Effective mass along ∇z from the ground state's density, in a rhombohedral lattice with space group R3c

In the infinite continuum, H = −∇² + (∇²√ρ)/√ρ has ground state √ρ, where

ρ = 1 + 0.08 C₁ − 0.25 C₂
C₁ = sin(x − 2z) − sin(y + 2z) − sin(x − y + 2z)
C₂ = [sin(2x − y) − sin(x − 2y) − sin(x + y)] cos 3z

The coordinates are the phases of the reciprocal basis vectors, in which ∇² = ∂x² + ∂x∂y + ∂y² + 0.25∂z². For small k along ∇z the lowest band is φ|k|². Bound φ = m/m*, which is also a mean-field condensate's superfluid fraction at this density.

Bounds are rounded outwards (lower ones down, upper ones up). Percentages come from the printed numbers.

For periodic u, the state √ρ exp(iκ(z + u)) has energy κ²J, where J = ⟨ρ|∇(z + u)|²⟩ is a mean over the cell. The best u is exact to order κ², so φ = min J/0.25. Subdividing the cell proves 0.34 ≤ ρ ≤ 1.66, so φ ≥ 0.34. By Cauchy–Schwarz, any conserved current also gives a lower bound. A uniform one gives φ ≥ 1/⟨1/ρ⟩ ≥ 0.93, and straight streamlines (Leggett) the mean of each line's harmonic mean, φ ≥ 0.93. At fixed z, ρ averages to 1, so no u(z) improves on φ ≤ 1.

Any u has a residual r = ∇·ρ∇(z + u), and correcting it would lower J by exactly ⟨r (−∇·ρ∇)⁻¹ r⟩. Replacing ρ there by its extremes puts the minimum between J − R/0.34 and J − R/1.66, where R = ⟨r (−∇²)⁻¹ r⟩. These eleven waves are needed, with −∇²f = tf:

wave | t | mean square
f₁ = cos(x − 2z) + cos(y + 2z) + cos(x − y + 2z) | 2 | 3/2
f₂ = [sin(2x − y) − sin(x − 2y) − sin(x + y)] sin 3z | 5.25 | 3/4
f₃ = sin(x + 4z) − sin(y − 4z) − sin(x − y − 4z) | 5 | 3/2
f₄ = sin(3x − 2y − z) + sin(3x − y + z) − sin(2x − 3y − z) − sin(2x + y + z) − sin(x − 3y + z) − sin(x + 2y − z) | 7.25 | 3
f₅ = sin(2x − 4z) − sin(2y + 4z) − sin(2x − 2y + 4z) | 8 | 3/2
f₆ = sin 6z | 9 | 1/2
f₇ = [cos(2x − y) + cos(x − 2y) + cos(x + y)] sin 6z | 12 | 3/4
f₈ = sin(3x − 2y + 5z) + sin(3x − y − 5z) − sin(2x − 3y + 5z) − sin(2x + y − 5z) − sin(x − 3y − 5z) − sin(x + 2y + 5z) | 13.25 | 3
f₉ = sin(3x + 6z) − sin(3y − 6z) − sin(3x − 3y − 6z) | 18 | 3/2
f₁₀ = sin(3x − 6z) − sin(3y + 6z) − sin(3x − 3y + 6z) | 18 | 3/2
f₁₁ = [cos(4x − 2y) + cos(2x − 4y) + cos(2x + 2y)] sin 6z | 21 | 3/4

∇z·∇C₁ = −0.5 f₁ and ∇z·∇C₂ = −0.75 f₂. So u = 0 has r = −0.04 f₁ + 0.1875 f₂ and R = 0.04²×(3/2)/2 + 0.1875²×(3/4)/5.25 ≈ 0.006222, giving 0.926 ≤ φ ≤ 0.986, which gains nothing from below. Next vary u in f₁ and f₂.

−∇·(C₁∇f₁) = −(5/2) f₃ + 2 f₅
−∇·(C₂∇f₁) = (1/2) f₄ + (5/4) f₈
−∇·(C₁∇f₂) = −(21/16) f₄ + (33/16) f₈
−∇·(C₂∇f₂) = (27/8) f₆ − 3 f₇ + (9/4) f₉ − (9/4) f₁₀ − (21/8) f₁₁

With coefficients c₁ and c₂, J = 0.25 + 0.12 c₁ − 0.28125 c₂ + 3 c₁² + 3.9375 c₂². Near its minimum, u = −0.02 f₁ + 0.036 f₂ has J ≈ 0.24378 and
r = −0.0015 f₂ − 0.004 f₃ + 0.00128 f₄ + 0.0032 f₅ + 0.030375 f₆ − 0.027 f₇ − 0.01219 f₈ + 0.02025 f₉ − 0.02025 f₁₀ − 0.023625 f₁₁.
Then R ≈ 0.000226 (its largest parts being 23% from f₆, 20% from f₇ and 15% from f₉), so 0.9724 ≤ φ ≤ 0.9746. The best u has the symmetry of ∇z·∇ρ, and all such waves up to a cutoff give:

symmetrized waves in u | J/0.25 ≤ | φ ≥ | φ ≤ | width/(1 − φ) | time
9 with t ≤ 5.25 | 0.9751 | 0.9725 | 0.9746 | 8.1% | 1 ms
21 with t ≤ 11 | 0.9749 | 0.9728 | 0.9745 | 6.6% | 1 ms
48 with t ≤ 19.25 | 0.97427 | 0.97386 | 0.97418 | 1.2% | 1 ms
107 with t ≤ 32.25 | 0.974115 | 0.974077 | 0.974107 | 0.12% | 3 ms
238 with t ≤ 57 | 0.9740995 | 0.9740964 | 0.9740989 | 0.0097% | 7 ms
483 with t ≤ 92 | 0.97409814 | 0.97409799 | 0.97409811 | 0.00046% | 25 ms

So 1.02659063 ≤ m*/m ≤ 1.02659077. Second order in ρ − 1 gives 1 − 0.006222/0.25, which is provably too high, by about 3.9% of 1 − φ. Along ∇x, φ lies in [0.9835, 0.9836], so that direction is lighter.

Changing the modulation gives:

ρ | second order | certified φ
1 + 0.04 C₁ − 0.125 C₂ | 0.9938 | [0.9937, 0.9938]
1 − 0.25 C₂ | 0.9799 | [0.9790, 0.9791]
1 + 0.08 C₁ | 0.9952 | [0.9951, 0.9952]